Weighted clusters for the mixed-spin (1/2, 1) Heisenberg model on a modulated square lattice, J = (1, 0.8, 0.2, 0.5)

Spins 1/2 (A and C sites) and 1 (B sites) sit on an infinite square lattice with a periodic pattern of couplings. Its 2D cell has four sites (A, B1, B2, C), and C(1,0) is C shifted by (1,0) cells. Each cell's eight bonds form four symmetry classes:
class 1, J₁ = 1: A–B1, A–B2 (making three-site paths)
class 2, J₂ = 0.8: B1–C(1,0), B2–C(0,1) (making three-site paths)
class 3, J₃ = 0.2: A–B1(0,1), A–B2(1,0) (making three-site paths)
class 4, J₄ = 0.5: B1–C, B2–C (making three-site paths)
H = Σ J Sᵢ·Sⱼ counts each bond once, with ħ = 1. Bound the ground-state energy per site, e.

Bounds are rounded outwards (lower ones down, upper ones up). Gaps and percentages come from the printed numbers.

Let c₁, c₂, c₃, c₄ be the means of ⟨S·S⟩ over each class. Then e = 0.5 c₁ + 0.4 c₂ + 0.1 c₃ + 0.25 c₄. Adding angular momenta shows 2c₁ ≥ −3/2 on a two-arm star (A, B1, B2), 2c₁ + c₃ ≥ −2 on a three-arm star (A, B1, B2, B1(0,1)), 2c₂ + c₄ ≥ −2 on a three-arm star (C, B1, B1(−1,0), B2(0,−1)) and 2c₂ + 2c₄ ≥ −5/2 on a four-arm star (C, B1, B2, B1(−1,0), B2(0,−1)). Multiplying by 0.15, 0.1, 0.15 and 0.05 and summing gives e ≥ −0.8500.

Any state bounds e from above. These repeat a unit along the given cell vectors, perhaps with commuting or disjoint gates on top, so that interval arithmetic can evaluate them on the infinite lattice.
optimized unit | repeated by | e ≤
four unentangled spins | (1,0) (0,1) | −0.625 + 10⁻⁶
four spins with 8 commuting gates exp(−iθSᶻSᶻ), one a bond, in local axes | (1,0) (0,1) | −0.7709
one 12-site cluster | (1,1) (1,−2) | −0.7627
one 12-site cluster joined by three 3-site gates | (1,1) (1,−2) | −0.7862

For Anderson's cluster bound, spread one cell's total couplings, 2 for c₁, 1.6 for c₂, 0.4 for c₃ and 1 for c₄, over the matching terms in a cluster, to make an operator W. Averaged over its symmetry copies, ⟨W⟩ = 4e in the ground state, so e ≥ λ/4 for its lowest eigenvalue λ. The weights can be tuned, and other terms added with weights that cancel over equivalent places, since neither changes that average. These are six of 50 clusters tried with tuned weights, each the best trade-off of bound and simplicity in its size range, except V, picked as a weaker contrast:
I, B1 with its four neighbours and one further site: B1, A(0,−1), A, C, C(1,0), B2
II, a class-1 bond with four of its six neighbours and one further site: A, B1, B2, C, B2(1,0), C(1,0), C(0,1)
III, B1 with its four neighbours and three further sites: B1, A(0,−1), A, C, C(1,0), B2, B2(1,−1), B2(1,0)
IV, a square with six of its eight neighbours: A, B1, C, B2, A(−1,0), A(0,−1), B1(−1,0), B2(0,−1), B1(0,1), B2(1,0)
V, C with its four neighbours and six further sites: C, B1(−1,0), B2(0,−1), A(−1,−1), B1, B2, A, A(−1,0), A(0,−1), C(−1,0), C(0,−1)
VI, A with its four neighbours and seven further sites: A, B1, B2, C, B1(0,1), B2(1,0), C(1,0), C(0,1), A(−1,0), A(0,−1), B1(−1,0), B2(0,−1)

The table has certified lower bounds on e, with the number of free weights in brackets. The gap is from a row's best bound to the best trial state's energy, relative to that energy's magnitude, 0.7862.
cluster | sites | bonds by class | equal weights | tuned weights | added pair terms | added four-site terms | gap | seconds
I | 6 | 2+1+1+2 | −0.9984 | −0.9699 (2) | −0.9699 (3) | −0.9699 (4) | 23% | 0.1
II | 7 | 2+2+1+3 | −0.9184 | −0.8967 (4) | −0.8926 (7) | −0.8925 (27) | 14% | 0.3
III | 8 | 2+2+3+3 | −0.8696 | −0.8389 (6) | −0.8389 (7) | −0.8389 (9) | 6.7% | 0.2
IV | 10 | 4+2+4+2 | −0.8470 | −0.8121 (2) | −0.8105 (6) | none free | 3.1% | 2
V | 11 | 4+2+4+4 | −0.8766 | −0.8396 (3) | −0.8374 (6) | −0.8374 (9) | 6.5% | 3
VI | 12 | 4+4+4+4 | −0.8836 | −0.8101 (4) | −0.8094 (9) | not run | 3.0% | 19
On VI, tuned weights close 75% of the gap from −0.8836 and added pair terms 0.72%. The 10 sites of IV beat the 11 of V by 0.0269.

Number the sites of IV from 1 to 10. Each row's terms share its weight evenly.
for | terms | equal weight | mean in a ground state of that W | tuned weight
c₁ | 1–2, 1–4 | 1 | −0.731 | 1.9
c₁ | 5–7, 6–8 | 1 | −0.928 | 0.1
c₂ | 3–7, 3–8 | 1.6 | −0.638 | 1.6
c₃ | 1–9, 1–10 | 0.2 | −0.411 | 0.5
c₃ | 2–6, 4–5 | 0.2 | −0.427 | −0.1
c₄ | 2–3, 3–4 | 1 | −0.540 | 1
Equal weights let c₁ be −0.928 on 5–7 but −0.731 on the equivalent 1–2. Tuning gives these two terms the weights 0.050 and 0.95, and both means become −0.729 in a mixture of the tuned W's lowest states. For total Sᶻ = 2, 3, 4, 5, 6, W's lowest levels are −3.2482, −3.2482, −3.2482, −3.2429, −3.2310, and no other sector goes below the least of them. With these rounded weights, interval Cholesky factorization proves W ≥ −3.2483, so e ≥ −0.8121.

That optimum still tells apart operators that the lattice makes equivalent. Added terms equalize the set below, the best of up to four tried, using one of the four further free weights.
added terms | mean beforehand | weight
S·S on 2–8, 4–7 | 0.900 | −0.17
S·S on 2–10, 4–9 | 0.944 | 0.17
The six earlier weights are now 1.86, 0.14, 1.6, 0.55, −0.15, 1. With this rounding, W ≥ −3.2425, so e ≥ −0.8107, a gain of 0.0014. The table's −0.8105 comes from a separate certificate, with all six free weights tuned to seven decimals.

The best lower bound is the table's entry for VI with added pair terms, whose certificate isn't printed. So −0.8094 ≤ e ≤ −0.7862, which is 0.1612 to 0.1844 below the unentangled state's −0.625. Quantum Monte Carlo on 1024 sites at temperature 1/20 gives an uncertified −0.7905 ± 0.0002, 81% of the way from the lower bound to the upper.
uncertified mean | optimum of cluster VI | best trial state | difference × coefficient in e
c₁ | −0.7254 | −0.7211 | 0.0022
c₂ | −0.6673 | −0.6399 | 0.0110
c₃ | −0.4300 | −0.3604 | 0.0070
c₄ | −0.5468 | −0.5350 | 0.0030
The last column adds up to 0.0232, which is cluster VI's gap.

Retuning cluster IV, without added terms, at other values of J₂ gives these bounds, beside its uncertified means:
J₂ | e ≥ | c₁ | c₂ | c₃ | c₄
0.2 | −0.6316 | −0.74 | −0.47 | −0.40 | −0.71
0.4 | −0.6845 | −0.73 | −0.58 | −0.42 | −0.64
0.6 | −0.7460 | −0.73 | −0.64 | −0.43 | −0.58
1 | −0.8809 | −0.73 | −0.70 | −0.44 | −0.50
1.2 | −0.9513 | −0.73 | −0.71 | −0.44 | −0.47
1.6 | −1.0951 | −0.73 | −0.73 | −0.45 | −0.43
Used as a trial state at another J₂, the original ground state has energy e + (0.5 c₂)(J₂ − 0.8), which can't be below that row's bound. Since e ≤ −0.7862, J₂ = 1.6 gives c₂ ≥ (−1.0951 + 0.7862)/0.4 ≥ −0.773 and J₂ = 0.2 gives c₂ ≤ (−0.6316 + 0.7862)/(−0.3) ≤ −0.515.